Lehmann's bounds on two ¹Σ⁺ levels of NeO¹⁶⁺ at R = 0.25 bohr

Two electrons move in the continuum around fixed nuclei: Ne and O are a distance R apart, where R = 0.25. In atomic units Ĥ = h₁ + h₂ + 1/r₁₂, with h = −∇²/2 − 10/r_Ne − 8/r_O. Energies omit the nuclear repulsion, 80/0.25 = 320. The point group is C∞v, of whose rotations about the z axis only multiples of 45° are used to sort the states. In the sector ¹Σ⁺ (totally symmetric), the levels are E₀ ≤ E₁ ≤ …, with each multiplet counted once. Enclose the lowest few together.

Energy bounds are rounded outwards (lower ones and ρ down, upper ones up), and certified gaps are rounded up. The height above E₀ and its percentage come from the printed bounds.

The states of h below −7.9 are counted by the eigenvalues above 1 of its Birman–Schwinger kernel. Expanding that in 1300 Sturmians, with a bound on the rest, shows that eigenvalue number 31 is at most 0.941, so there are only 30: 10×σ + 6×π + 3×δ + φ. Gaussian orbitals |i⟩ approximate those, and 2×π + 3×σ more allow for correlation. Bounds on their residuals prove h ≥ Σ eᵢ|i⟩⟨i| − 7.9(1 − P), where P projects on all 37. These are the main ones used below, with their radius about the centre of charge, their mean inverse distance from each kind of centre (which shows where they sit) and their e:

orbital | √⟨r²⟩ | ⟨1/r_Ne⟩ | ⟨1/r_O⟩ | e
1σ | 0.179 | 8.91 | 5.78 | −86.219
2σ | 0.249 | 5.75 | 7.28 | −54.453
3σ | 0.508 | 2.92 | 2.47 | −28.496
4σ | 0.66 | 2.18 | 2.41 | −20.619
5σ | 0.57 | 2.33 | 2.37 | −19.432
6σ | 1.0 | 1.48 | 1.33 | −14.129

Without repulsion a configuration has its bare energy, the sum of its e. A state with an electron outside P is only known to lie above −86.219 − 7.9 = −94.119, a ceiling on every bound from these orbitals. Bazley's projection restores part of the repulsion: by Cauchy–Schwarz, 1/r₁₂ is at least the operator that is (Q r₁₂ Q)⁻¹ on a set Q of configurations and 0 elsewhere, so that replacement lowers every level.

Alone in Q, a configuration is lifted by 1/⟨r₁₂⟩, which is less than its true ⟨1/r₁₂⟩, while the others stay at their bare energies. The lowest few are:

sector | configuration | bare | ⟨r₁₂⟩ | bare + 1/⟨r₁₂⟩ | ⟨1/r₁₂⟩
¹Σ⁺ | (1σ)² | −86.219 − 86.219 = −172.438 | 0.2244 | −167.98 | 5.94
¹Σ⁺ | 1σ 2σ | −86.219 − 54.453 = −140.672 | 0.2363 | −136.44 | 5.87
¹Σ⁺ | 1σ 3σ | −86.219 − 28.496 = −114.715 | 0.4916 | −112.68 | 2.80
¹Σ⁺ | (2σ)² | −54.453 − 54.453 = −108.906 | 0.3064 | −105.64 | 4.65
¹Σ⁺ | 1σ 4σ | −86.219 − 20.619 = −106.838 | 0.6438 | −105.28 | 2.11
¹Σ⁺ | 1σ 5σ | −86.219 − 19.432 = −105.651 | 0.5485 | −103.83 | 2.33
¹Σ⁺ | 1σ 6σ | −86.219 − 14.129 = −100.348 | 0.9630 | −99.31 | 1.43

That projection supplies a ρ ≤ Eₙ. Take the lowest n Ritz functions ψ of K correlated Gaussians, with upper bounds λ and residuals r = (Ĥ − λ)ψ. If their matrix of (Ĥ − x)(Ĥ − ρ) has k negative eigenvalues, then at least k levels lie between x and ρ, so Eₙ₋ₖ > x. That is Lehmann's bound. Even with half its kinetic energy, h is certified to stay above −137. So with T the electrons' kinetic energy and any s > 0, Ĥ + c ≥ (T + s)/2 for c = 274 + s/2. Dividing the product by Ĥ + c gives a weighted bound, in which (ρ + c)μ takes the place of ‖r‖² when x is near λ, for a certified μ ≥ 2⟨r|(T + s)⁻¹|r⟩. For comparison, "one by one" estimates the gap from applying that to single functions from the top down, each taking as its ρ the better of the result for the level above and Bazley's bound on it.

¹Σ⁺ has 13·14/2 (σ⊗σ) + 8·9/2 (π⊗π) + 3·4/2 (δ⊗δ) + 1·2/2 (φ⊗φ) = 134 configurations. With Q made from the lowest orbitals:

orbitals | size of Q | E₀ ≥ | E₁ ≥ | E₂ ≥
1 | 1 | −167.983 | −140.672 | −114.715
2 | 3 | −167.788 | −136.352 | −114.715
4 | 4 | −167.753 | −136.351 | −114.715
5 | 7 | −167.643 | −136.341 | −112.583
7 | 16 | −167.613 | −136.175 | −112.558
13 | 22 | −167.599 | −136.163 | −112.554
17 | 52 | −167.560 | −136.110 | −112.456
30 | 83 | −167.542 | −136.103 | −112.426
33 | 101 | −167.496 | −135.953 | −112.401
37 | 134 | −167.068 | −135.452 | −112.134

Take n = 2, ρ = −112.14, s = 50 and c = 299. In brackets is each Ritz value's gap to its weighted lower bound, with both rounded outwards:

K | λ₀ | λ₁ | seconds
8 | −165.505 (8.563) | −133.297 (24.013) | 0.1
16 | −166.413 (1.652) | −134.586 (5.600) | 0.2
32 | −166.572 (0.303) | −134.847 (1.060) | 0.5
64 | −166.602 (0.037) | −134.899 (0.117) | 1.3
128 | −166.6065 (0.0031) | −134.904 (0.011) | 4.3
256 | −166.60682 (0.00032) | −134.9050 (0.0013) | 16

At K = 256, the certified gaps compare with the estimates from the matrix's diagonal alone:

level | ‖r‖²/(ρ − λ) | unweighted gap | μ(ρ + c)/(ρ − λ) | weighted gap | one by one
E₀ | 61.1/54.46682 ≈ 1.1 | 1.2 | 8.82×10⁻⁵·186.86/54.46682 ≈ 0.00030 | 0.00032 | 0.00046
E₁ | 61.3/22.7650 ≈ 2.7 | 2.7 | 0.000148·186.86/22.7650 ≈ 0.0012 | 0.0013 | 0.0012

level | leading configurations (uncertified) | best enclosure | height above E₀
E₀ | (1σ)² over 99% | [−166.60714, −166.60682] | —
E₁ | 1σ 2σ over 99% | [−134.9063, −134.9050] | [31.70052, 31.70214] (±0.0026%)